A wire network of five cells at flux 1/5 per square

1 2 3 · ·
1 2 4 5 5

Equal digits mark the unit squares of one cell, and thin wires follow the cells' outlines. With f = 1/5 flux quanta per square, bound the lowest eigenvalue λ of (−i d/ds − a)², where a is the vector potential along a wire and junctions are Kirchhoff. In a superconductor, λ sets the Little–Parks shift of Tc.

Bounds are rounded outwards (lower ones down, upper ones up). Percentages come from the printed bounds.

From the picture's lower left corner, the junctions are at A(1, 2), B(2, 2), C(2, 1), D(3, 1), E(1, 0), F(2, 0), G(3, 0). A ring of length P whose flux is δ from an integer costs at least (2πδ/P)². Share out each wire's kinetic energy among rings:

cells enclosed | wires | P | flux | level | share | share×level ≥
1 | AE AE′ | 6 | 2/5 | 4π²/225 | 5/12 | 0.0731
2 | AB AE BC CF EF | 6 | 2/5 | 4π²/225 | 1/4 | 0.0438
3 | BC BD CD | 4 | 1/5 | π²/100 | 1/4 | 0.0246
4 | CD CF DG FG | 4 | 1/5 | π²/100 | 1/4 | 0.0246
5 | DG DG′ | 6 | 2/5 | 4π²/225 | 5/12 | 0.0731
2, 3 | AB AE BD CD CF EF | 8 | 3/5 | π²/100 | 1/4 | 0.0246
2, 4 | AB AE BC CD DG EF FG | 8 | 3/5 | π²/100 | 1/12 | 0.0082
3, 4 | BC BD CF DG FG | 6 | 2/5 | 4π²/225 | 1/4 | 0.0438
1, 2, 4, 5 | AB AE′ BC CD DG′ EF FG | 14 | 7/5 | 4π²/1225 | 1/6 | 0.0053
1, 2, 3, 4, 5 | AB AE′ BD DG′ EF FG | 14 | 8/5 | 4π²/1225 | 1/4 | 0.0080

No wire's shares may exceed 1 in all, and each wire collects share×level from every ring through it. The phase θ is for later.

wire | cells beside it | ℓ | θ = 2πf∫x dy | share used | cost per probability
AB | 2 | 1 | 0 | 1 | 0.0438 + 0.0246 + 0.0082 + 0.0053 + 0.0080 = 0.0899
AE | 1, 2 | 2 | −4π/5 | 1 | 0.0731 + 0.0438 + 0.0246 + 0.0082 = 0.1497
AE′ | 1 | 4 | 0 | 5/6 | 0.0731 + 0.0053 + 0.0080 = 0.0864
BC | 2, 3 | 1 | −4π/5 | 1 | 0.0438 + 0.0246 + 0.0082 + 0.0438 + 0.0053 = 0.1257
BD | 3 | 2 | −6π/5 | 1 | 0.0246 + 0.0246 + 0.0438 + 0.0080 = 0.1010
CD | 3, 4 | 1 | 0 | 1 | 0.0246 + 0.0246 + 0.0246 + 0.0082 + 0.0053 = 0.0873
CF | 2, 4 | 1 | −4π/5 | 1 | 0.0438 + 0.0246 + 0.0246 + 0.0438 = 0.1368
DG | 4, 5 | 1 | −6π/5 | 1 | 0.0246 + 0.0731 + 0.0082 + 0.0438 = 0.1497
DG′ | 5 | 5 | −2π | 5/6 | 0.0731 + 0.0053 + 0.0080 = 0.0864
EF | 2 | 1 | 0 | 1 | 0.0438 + 0.0246 + 0.0082 + 0.0053 + 0.0080 = 0.0899
FG | 4 | 1 | 0 | 1 | 0.0246 + 0.0082 + 0.0438 + 0.0053 + 0.0080 = 0.0899

The cheapest wire bounds the whole, so λ ≥ 0.0864, set by AE′ and DG′. From above, London's trial state has constant modulus. If its phase winds (0, 1, 0, 0, 0) times around the cells, its loop currents 2πj obey Kirchhoff's equations, with lengths as resistances and winding − flux as the source:

6j₁ − 2j₂ = −2/5
−2j₁ + 6j₂ − j₃ − j₄ = 1 − 2/5
−j₂ + 4j₃ − j₄ = −1/5
−j₂ − j₃ + 4j₄ − j₅ = −1/5
−j₄ + 6j₅ = −2/5

Thus j ≈ (−0.0447, 0.0659, −0.0499, −0.0654, −0.0776), and Σj×(right side) ≈ 0.1115. Times 4π², over the total length 20, this gives λ ≤ 0.2201. The windings (0, 1, 0, 0, 1) give the next-lowest value, 0.2596.

Solving on each wire gives an exact count. The levels below k² number Σ⌊kℓ/π⌋ plus the negative pivots of the Hermitian matrix with diagonal Σ cot kℓ and off-diagonals −Σexp(iθ)/sin kℓ.

Here every kℓ is below π, so only the pivots count.

k | pivots, A to G | count
0.4474 | 2.66, 2.96, 4.45, 1.88, 2.09, 2.42, 0.0023 | 0
0.4475 | 2.66, 2.96, 4.45, 1.88, 2.09, 2.42, −0.0023 | 1

The count gives 0.200166 ≤ λ ≤ 0.200257. The rings reach 43% of that upper bound, and London's exceeds it by 9.9%.

The three methods at this and other fields:

flux f | rings' bound, best shares | λ | London's bound | windings
1/12 | 0.0419 | 0.0653 to 0.0654 | 0.0668 | (0, 0, 0, 0, 0)
1/6 | 0.0919 | 0.173 to 0.174 | 0.201 | (0, 1, 0, 0, 0)
1/5 | 0.0910 | 0.200166 to 0.200257 | 0.221 | (0, 1, 0, 0, 0)
1/4 | 0.127 | 0.225 to 0.226 | 0.240 | (0, 1, 0, 0, 1)
1/3 | 0.0832 | 0.185 to 0.186 | 0.224 | (1, 1, 0, 0, 1)
5/12 | 0.0522 | 0.135 to 0.136 | 0.240 | (1, 1, 0, 0, 1)
1/2 | 0.0432 | 0.0921 to 0.0922 | 0.201 | (1, 1, 0, 1, 1)